Hydrogen in a lens-shaped cavity and an electric field

Hard paraboloids keep an electron to r + z < 8 and r − z < 8, with H = −½∇² − 1/r + 0.05z, in atomic units. Enclose E, the lowest level with L_z = 0, in the 3D continuum.

Bounds are rounded outwards (lower ones down, upper ones up), as are the least and greatest ratios before they are added. Gaps come from the printed numbers.

The cavity runs from z = −4 to 4, so the free atom gives E ≥ −0.5 − 0.2.

With ξ = r + z, η = r − z and ψ = f(ξ)g(η), r(H − ε)ψ/ψ = α(ξ) + β(η) − 1, where
  αf = −ξf″ − f′ + (0.0125ξ² − ½εξ)f,
  βg = −ηg″ − g′ + (−0.0125η² − ½εη)g.
For positive f and g that vanish at the wall, min α + min β ≥ 1 proves E ≥ ε, and max α + max β ≤ 1 proves E ≤ ε, since (H − ε)ψ/ψ then has one sign (Barta). Put ξ = 8t in f and η = 8t in g, with derivatives in t from now on. When a quotient's numerator and denominator are expanded in t^j(1 − t)^(n − j), it is a weighted mean of the ratios of their coefficients.

At ε = −0.7:
  αf = −0.125t f″ − 0.125f′ + (2.8t + 0.8t²)f, and a finite α needs f″(1) = −f′(1),
  f = (1 − t)(24 − 65t + 75t² − 42t³ + 10t⁴) = 24 − 89t + 140t² − 117t³ + 52t⁴ − 10t⁵,
  α = (89/8 + 8.325t − 90.05t² + 126.75t³ − 57.6t⁴ − 5.6t⁵ + 8t⁶)/(24 − 65t + 75t² − 42t³ + 10t⁴),
  with ratios (89/8)/24 ≈ 0.4635, 75.075/79 ≈ 0.9503, 118.45/110 ≈ 1.0768, 72.3/88 ≈ 0.8216, 32.475/44 ≈ 0.7381, 7.625/13 ≈ 0.5865, 0.95/2 ≈ 0.4750.
  βg = −0.125t g″ − 0.125g′ + (2.8t − 0.8t²)g, and a finite β needs g″(1) = −g′(1),
  g = (1 − t)(19 − 63t + 108t² − 112t³ + 72t⁴ − 26t⁵ + 4t⁶) = 19 − 82t + 171t² − 220t³ + 184t⁴ − 98t⁵ + 30t⁶ − 4t⁷,
  β = (10.25 − 22.05t − 19.35t² + 157.05t³ − 289.5t⁴ + 266.7t⁵ − 130.4t⁶ + 32t⁷ − 3.2t⁸)/(19 − 63t + 108t² − 112t³ + 72t⁴ − 26t⁵ + 4t⁶),
  with ratios 10.25/19 ≈ 0.5395, 59.95/89 ≈ 0.6736, 113.3/199 ≈ 0.5693, 151.9/277 ≈ 0.5484, 151.25/257 ≈ 0.5885, 94.45/161 ≈ 0.5866, 36.9/67 ≈ 0.5507, 10.1/17 ≈ 0.5941, 1.5/2 ≈ 0.7500.
Since 0.463 + 0.539 > 1, E ≥ −0.7.

At ε = −0.3:
  αf = −0.125t f″ − 0.125f′ + (1.2t + 0.8t²)f,
  f = (1 − t)(12 − 27t + 29t² − 16t³ + 4t⁴) = 12 − 39t + 56t² − 45t³ + 20t⁴ − 4t⁵,
  α = (4.875 − 8.725t + 4.7t² + 0.7t³ + 4t⁴ − 8t⁵ + 3.2t⁶)/(12 − 27t + 29t² − 16t³ + 4t⁴),
  with ratios 4.875/12 ≈ 0.4063, 20.525/45 ≈ 0.4561, 34.2/74 ≈ 0.4622, 29.75/70 ≈ 0.4250, 20.175/40 ≈ 0.5044, 6.525/13 ≈ 0.5019, 0.75/2 ≈ 0.3750.
  βg = −0.125t g″ − 0.125g′ + (1.2t − 0.8t²)g,
  g = (1 − t)(5 − 6t + 4t² − t³) = 5 − 11t + 10t² − 5t³ + t⁴,
  β = (1.375 + 2.375t − 9.2t² + 9.6t³ − 4.4t⁴ + 0.8t⁵)/(5 − 6t + 4t² − t³),
  with ratios 1.375/5 ≈ 0.2750, 9.25/19 ≈ 0.4868, 14.05/30 ≈ 0.4683, 10/25 ≈ 0.4000, 3.575/11 ≈ 0.3250, 0.55/2 ≈ 0.2750.
Since 0.505 + 0.487 < 1, E ≤ −0.3.

Polynomials fitted to flatten α and β do better, and are checked exactly. Numerical solutions guide the fits and each ε. The ranges are taken at ε ≈ E, and gaps are relative to the free level's binding 1/2. Degrees 2, 3 and 4 gave no enclosure.
degree | range of α | range of β | lower | upper | relative gap | seconds
6 | 0.022 | 0.021 | −0.543 | −0.481 | 0.12 | 0.2
8 | 3.0e-4 | 7.3e-4 | −0.4996 | −0.4984 | 0.0024 | 0.1
11 | 3.1e-7 | 2.1e-6 | −0.4989402 | −0.4989376 | 5.2e-6 | 0.1
15 | 1.5e-11 | 2.8e-10 | −0.49893882544 | −0.49893882512 | 6.4e-10 | 0.3
α and β approach the separation constants 0.5233 and 0.4767 (uncertified).

Varying the coefficient of z:
coefficient of z | lower | upper
−0.05 | −0.49894 | −0.49893
0 | −0.49529 | −0.49528
0.05 | −0.49894 | −0.49893
0.1 | −0.51014 | −0.51013
E is concave in that coefficient, so at 0.05 the chords give −0.23 ≤ ⟨z⟩ ≤ −0.07.